6 to 47 fermions held together by a Yukawa potential

N identical fermions move in the three-dimensional continuum at zero total momentum, with H = Σpᵢ²/2m + Σv(rᵢⱼ) over all pairs and v(r) = −exp(−0.05r)/r. Units are ħ = m = 1. They have three spin states. Bound the bottom E of the spectrum when these hold 2 + 2 + 2, 4 + 4 + 3, 7 + 4 + 1 or 35 + 8 + 4 particles.

Bounds are rounded outwards (lower ones down, upper ones up), with each boson energy in the summary rounded up. Gaps come from the printed numbers.

Pairs. At zero total momentum H is the sum over pairs of ap² + v with a = 2/N (Hall–Post), so an even pair is above that operator's lowest even level, and an odd pair above its lowest odd one (0 if there is none). Even pairs outnumber odd ones by at most Σ(column − row) over the Young diagram whose columns are the spin populations.
Stars. H is also half the sum, over each choice of a central particle, of the others moving independently around it in ap² + v with a = 1/(N − 1) (Lévy-Leblond). They must fill its levels by Pauli's rule. Let Fₙ be the sum of the lowest n states; labels such as 1p count the levels within a partial wave. A spin state with n particles then contributes [(N − n)Fₙ + nFₙ₋₁]/2.
Upper bounds come from determinants of oscillator orbitals, the lowest being exp(−r²/2s), filled in the order x, y, z, xx, xy, xz, yy, …. With Q quanta, their internal kinetic energy is (Q + (3/2)(N − 1))/2s, and their potential energy is a sum of Talmi integrals Iₖ, the means of v in the densities r²ᵏ exp(−r²/2s). As v is concave in r², any tangent α + λr² lies above it, and that solvable problem bounds E from the same side (envelope theory).

N = 2 + 2 + 2. At a = 1/3 the even and odd levels are at least −0.7013 and −0.1415. The diagram gives 3, so at least 6 of the 15 pairs are odd, and E ≥ 9 × (−0.7013) + 6 × (−0.1415) ≥ −7.17. At a = 1/5 the lowest states are at or above −1.2008 (1s) and −0.2654 (2s), so E ≥ 6 F₂ + 3 F₁ = 6 × (−1.4662) + 3 × (−1.2008) ≥ −12.40. The determinant has Q = 3 and ⟨H⟩ = 5.25/s + (33/4)I₀ + (9/2)I₁ + (9/4)I₂. At s = 1.13, I₀, I₁, … ≈ −0.7026, −0.4531, −0.3535, so ⟨H⟩ ≈ 4.65 − 8.63 and E ≤ −3.98. The tangent at r = 2.97 has α ≈ −0.4569 and λ ≈ 0.01889, so E ≤ 15α + 10.5√(12λ) ≤ −1.85.

N = 4 + 4 + 3. At a = 2/11 the even and odd levels are at least −1.326 and −0.296. The diagram gives −5, so at least 30 of the 55 pairs are odd, and E ≥ 25 × (−1.326) + 30 × (−0.296) ≥ −42.03. At a = 1/10 the lowest states are at or above −2.451 (1s) and −0.577 (2s, 1p ×3), so E ≥ 7 F₄ + 8 F₃ + 1.5 F₂ = 7 × (−4.182) + 8 × (−3.605) + 1.5 × (−3.028) ≥ −62.66. The determinant has Q = 8 and ⟨H⟩ = 11.5/s + (79/4)I₀ + (53/2)I₁ + (35/4)I₂. At s = 0.471, I₀, I₁, … ≈ −1.114, −0.7268, −0.5722, so ⟨H⟩ ≈ 24.42 − 46.27 and E ≤ −21.85. The tangent at r = 1.93 has α ≈ −0.7284 and λ ≈ 0.06925, so E ≤ 55α + 23√(22λ) ≤ −11.67.

N = 7 + 4 + 1. At a = 1/6 the even and odd levels are at least −1.451 and −0.328. The diagram gives −21, so on average at least 43.5 of the 66 pairs are odd, and E ≥ 22.5 × (−1.451) + 43.5 × (−0.328) ≥ −46.92. At a = 1/11 the lowest states are at or above −2.701 (1s), −0.639 (2s, 1p ×3) and −0.259 (3s, 2p ×3), so E ≥ 2.5 F₇ + 3.5 F₆ + 4 F₄ + 2 F₃ + 5.5 F₁ = 2.5 × (−5.775) + 3.5 × (−5.516) + 4 × (−4.618) + 2 × (−3.979) + 5.5 × (−2.701) ≥ −75.03. The determinant has Q = 12 and ⟨H⟩ = 14.25/s + (273/16)I₀ + (609/16)I₁ − (21/16)I₂ + (195/16)I₃. At s = 0.573, I₀, I₁, … ≈ −1.0055, −0.65466, −0.51450, −0.43451, so ⟨H⟩ ≈ 24.869 − 46.695 and E ≤ −21.82. The tangent at r = 2.25 has α ≈ −0.6181 and λ ≈ 0.04364, so E ≤ 66α + 28.5√(24λ) ≤ −11.62.

N = 35 + 8 + 4. At a = 2/47 the even and odd levels are at least −5.826 and −1.420. The diagram gives −613, so at least 847 of the 1081 pairs are odd, and E ≥ 234 × (−5.826) + 847 × (−1.420) ≥ −2567. At a = 1/46 the lowest states are at or above −11.451 (1s), −2.826 (2s, 1p ×3), −1.229 (3s, 2p ×3, 1d ×5), −0.671 (4s), −0.670 (3p ×3, 2d ×5, 1f ×7) and −0.412 (5s, 4p ×3, 3d ×5), so E ≥ 6 F₃₅ + 17.5 F₃₄ + 19.5 F₈ + 4 F₇ + 21.5 F₄ + 2 F₃ = 6 × (−46.597) + 17.5 × (−46.185) + 19.5 × (−26.442) + 4 × (−25.213) + 21.5 × (−19.929) + 2 × (−17.103) ≥ −2167. The determinant has Q = 119 and ⟨H⟩ = 94/s + ⟨V⟩. At s = 0.145, ⟨H⟩ ≈ 648.3 − 1243.5 and E ≤ −595. The tangent at r = 1.43 has α ≈ −0.99984 and λ ≈ 0.17057, so E ≤ 1081α + 188√(94λ) ≤ −328.

Summary. The first bound puts every pair in the even level. The gap is between the best lower bound and the upper one, relative to the size of the lower bound.
N | no Pauli rule | parity | stars | upper bound | gap
2 + 2 + 2 | −10.52 | −7.17 | −12.40 | −3.98 | 44% (parity)
4 + 4 + 3 | −72.93 | −42.03 | −62.66 | −21.85 | 48% (parity)
7 + 4 + 1 | −95.77 | −46.92 | −75.03 | −21.82 | 53% (parity)
35 + 8 + 4 | −6298 | −2567 | −2167 | −595 | 73% (stars)
Subtracting the energy of a Gaussian state of as many bosons proves that antisymmetry costs at least −7.17 + 8.81 = 1.64 for N = 6, −42.03 + 61.47 = 19.44 for N = 11, −46.92 + 80.77 = 33.85 for N = 12 and −2167 + 5336 = 3169 for N = 47.